An electron in a layer with a Coulomb-like wall potential and an electric field: local-energy bounds

In effective atomic units, H = −½ d²/dz² − 0.25/z + 0.25z − 0.5/(3 − z) acts in the 1D continuum region 0 < z < 3, with ψ = 0 on both walls. The electric force is 0.25, towards the left wall. Bound E, the second level, from both sides.

Bounds are rounded outwards (lower ones down, upper ones up). Gaps come from the printed numbers.

Put z = 3x and write ψ = f(x). On 0 < x < 1,
  Hf = [−(2x − 2x²)f″ − (3 + 3x − 27x² + 27x³)f]/(36x − 36x²).
The boundary conditions are f(0) = 0 and f(1) = 0. Any such f with one simple node and a bounded local energy e = Hf/f is the second eigenfunction of H − e, with eigenvalue 0, so E lies between the extremes of e. The node is put at x = 1/2. For e to stay finite, f needs f″(0) = −(3/2)f′(0), f″(1) = 3f′(1) and f″(1/2) = 0.

Degree 6 allows:
  f = x(1 − x)(1 − 2x)(20 + 45x − 51x² + 8x³) = 20x − 15x² − 146x³ + 251x⁴ − 126x⁵ + 16x⁶,
  f′ = 20 − 30x − 438x² + 1004x³ − 630x⁴ + 96x⁵,
  f″ = −30 − 876x + 3012x² − 2520x³ + 480x⁴,
  (36x − 36x²)·Hf = 1677x² − 6753x³ + 9804x⁴ − 9912x⁵ + 12009x⁶ − 10227x⁷ + 3834x⁸ − 432x⁹,
  e = (559 − 15x + 413x² − 459x³ + 72x⁴)/(240 + 540x − 612x² + 96x³).
Expand both polynomials in x^j(1 − x)^(4 − j):
j | numerator | denominator | ratio
0 | 559 | 240 | 2.329
1 | 2221 | 1500 | 1.481
2 | 3722 | 2448 | 1.520
3 | 2558 | 1452 | 1.762
4 | 570 | 264 | 2.159
The denominators are positive, so f has no other zero and e is a weighted mean of the ratios. Rows 1 and 0, rounded outwards, prove 1.480 ≤ E ≤ 2.330.

Degree 7 does better:
  f = x(1 − x)(1 − 2x)(20 + 45x − 20x² − 54x³ + 31x⁴) = 20x − 15x² − 115x³ + 96x⁴ + 153x⁵ − 201x⁶ + 62x⁷,
  f′ = 20 − 30x − 345x² + 384x³ + 765x⁴ − 1206x⁵ + 434x⁶,
  f″ = −30 − 690x + 1152x² + 3060x³ − 6030x⁴ + 2604x⁵,
  (36x − 36x²)·Hf = 1305x² − 2754x³ − 4704x⁴ + 14733x⁵ − 11427x⁶ + 7164x⁷ − 9744x⁸ + 7101x⁹ − 1674x¹⁰,
  e = (435 + 822x − 455x² − 149x³ − 486x⁴ + 279x⁵)/(240 + 540x − 240x² − 648x³ + 372x⁴).
Expand both polynomials in x^j(1 − x)^(5 − j):
j | numerator | denominator | ratio
0 | 435 | 240 | 1.813
1 | 2997 | 1740 | 1.722
2 | 7183 | 4320 | 1.663
3 | 7768 | 4272 | 1.818
4 | 3314 | 1716 | 1.931
5 | 446 | 264 | 1.689
Rows 2 and 4, rounded outwards, prove 1.662 ≤ E ≤ 1.932. Subdivision sharpens that to 1.689 ≤ E ≤ 1.823, with e least at x = 1.

The next level is Δ ≈ 2.64 higher. Polynomials that share a numerical solution's node, near x = 0.4954, are fitted to flatten e about its energy. Checked exactly, they give:
degree | lower | upper | gap/Δ | seconds
8 | 1.760 | 1.789 | 0.011 | 0.01
10 | 1.77522 | 1.77551 | 1.1e-4 | 0.02
12 | 1.775354 | 1.775376 | 8.3e-6 | 0.02
14 | 1.77536412 | 1.77536466 | 2.0e-7 | 0.04

At E ≈ 1.775 the eigenfunction's series begins x − 0.75x² − 5.64x³ + 3.76x⁴ + 9.03x⁵, and f/20 begins x − 0.75x² − 5.75x³ + 4.8x⁴ + 7.65x⁵. The printed f of degree 7 has ⟨z⟩ ≈ 1.514, against 1.529 for the eigenfunction (both uncertified). Its bounds are 0.051 Δ apart, while its mean energy is only 1.6e-4 Δ below E (from unrounded values). With the node held at 1/2, the fit of degree 14 gives only 1.725 ≤ E ≤ 1.823, a gap of 0.037 Δ.

Local-energy bounds on the first levels:
level | lower | upper
1 | 0.3043 | 0.3044
2 | 1.7753 | 1.7754
3 | 4.4190 | 4.4191